The mixture A₂B₂C in a three-dimensional trap, with Gaussian forces

Two bosons A of mass 6, two bosons B of mass 1 and one particle C of mass 3 move in ℝ³, each with p²/2m + ½mx² (ħ = ω = 1). A pair at distance r has V = −2 exp(−r²/2.25) for AA, V = −8 exp(−r²/2.25) for AB, V = −6 exp(−r²/2.25) for AC, V = −2 exp(−r²/2.25) for BB and V = −8 exp(−r²/2.25) for BC. E is the ground-state energy.

Bounds, including those on the pairs' levels, are rounded outwards (lower ones down, upper ones up). The gap and percentages come from the printed numbers.

The total mass is 12 + 2 + 3 = 17. Post's identity makes H − 3/2 a sum of pair terms ½wp² + ½kr² + V, with k = mm′/17 and w = (m + m′)²/(17mm′). Bazley's projection certifies their levels.
pair | number | k | w | √(wk) | first order | level ≥
AA | 1 | 36/17 | 4/17 | 0.70588 | 1.0588 − 1.6257 | −0.6060
AB | 4 | 6/17 | 49/102 | 0.41176 | 0.6176 − 4.2752 | −5.3534
AC | 2 | 18/17 | 9/34 | 0.5294 | 0.7941 − 4.4404 | −4.1405
BB | 1 | 1/17 | 4/17 | 0.11765 | 0.1765 − 0.7704 | −1.1114
BC | 2 | 3/17 | 16/51 | 0.23529 | 0.3529 − 3.9805 | −5.8617
So E ≥ 1.5 − 0.6060 − 4 × 5.3534 − 2 × 4.1405 − 1.1114 − 2 × 5.8617 = −41.6354.

The internal kinetic energy of A₂ and B₂ can be reshared, since any normalized mix of pᵢ − P/N, pⱼ − P′/N′ and two species' relative momentum is conjugate to r, with P and P′ their total momenta. A share s from N bosons of total mass M gives like pairs w = 4s/M, and n unlike pairs √w = Σ√(s(N − 1)²/Mn) + √((M + M′)²/17MM′n). A gives 0.31 (was 12/17) to AA, 0.47 (was 2/17) to AB and 0.22 (was 3/17) to AC; B gives 0.59 (was 12/17) to AB, 0.12 (was 2/17) to BB and 0.29 (was 3/17) to BC (0.54 s to optimize).
pair | w, rounded down | √(wk) | first order | level ≥
AA | 0.31 × 1/3 ≥ 0.10333 | 0.4678 | 0.7017 − 1.7379 | −1.0673
AB | [√(0.47 × 1/48) + √(0.59 × 1/8) + √(49/408)]² ≥ 0.51419 | 0.4260 | 0.6390 − 4.2006 | −5.2689
AC | [√(0.22 × 1/24) + √(25/136)]² ≥ 0.27508 | 0.53969 | 0.8095 − 4.4170 | −4.1062
BB | 0.12 × 2 ≥ 0.24000 | 0.1188 | 0.1782 − 0.7650 | −1.1036
BC | [√(0.29 × 1/4) + √(25/204)]² ≥ 0.38356 | 0.2602 | 0.3903 − 3.7566 | −5.6510
Now E ≥ 1.5 − 1.0673 − 4 × 5.2689 − 2 × 4.1062 − 1.1036 − 2 × 5.6510 = −41.2609.

From above take exp(−½Σar²), with a = 3.3 for AA, 1.4 for AB, 2.5 for AC, 0.27 for BB and 1 for BC. A pair has ⟨r²⟩ = (3/2)R and ⟨exp(−r²/2.25)⟩ = (1 + R/2.25)^(−3/2), where R is its resistance in a network of conductances a. Modes within A have stiffness 2 × 3.3 + 2 × 1.4 + 1 × 2.5 = 11.9 and within B have stiffness 2 × 1.4 + 2 × 0.27 + 1 × 1 = 4.34. Energies are rounded up.
pair | R | (3/4)a(1/m + 1/m′) | (3/4)kR | ⟨V⟩ | all such pairs
AA | 2/11.9 ≈ 0.1681 | 0.8250 | 0.2670 | −1.7951 | −0.7031
AB | (1/2)/11.9 + (1/2)/4.34 + 1/7.029 ≈ 0.2995 | 1.2250 | 0.0793 | −6.6325 | −21.3128
AC | (1/2)/11.9 + 1/6.474 ≈ 0.1965 | 0.9375 | 0.1561 | −5.2918 | −8.3964
BB | 2/4.34 ≈ 0.4608 | 0.4050 | 0.0204 | −1.5123 | −1.0869
BC | (1/2)/4.34 + 1/4.6415 ≈ 0.33065 | 1.0000 | 0.0438 | −6.5128 | −10.9380
With the centre of mass, E ≤ −40.9372.

So −41.2609 ≤ E ≤ −40.9372. The gap 0.3237 is 0.61% of the trial state's Σ|⟨V⟩| = 53.4, and resharing closed 54% of Post's. Gaussians of the unrounded widths overshoot the reshared levels by totals of 0.0003 for AA, 0.0133 for AB, 0.0410 for AC, 0.0023 for BB and 0.1040 for BC, leaving 0.1628 for the trial state's extra kinetic energy and rounding. Without the trap this state has internal energy −43.441 or less, so some of the atoms bind by themselves.

Changing only AB gives:
V for AB | A's share to AB | Post | reshared | upper
8 exp(−r²/2.25) | 0.034 | −11.910 | −10.626 | 0.951
−4 exp(−r²/2.25) | 0.3 | −28.736 | −28.337 | −27.934
−16 exp(−r²/2.25) | 0.64 | −69.139 | −68.439 | −68.095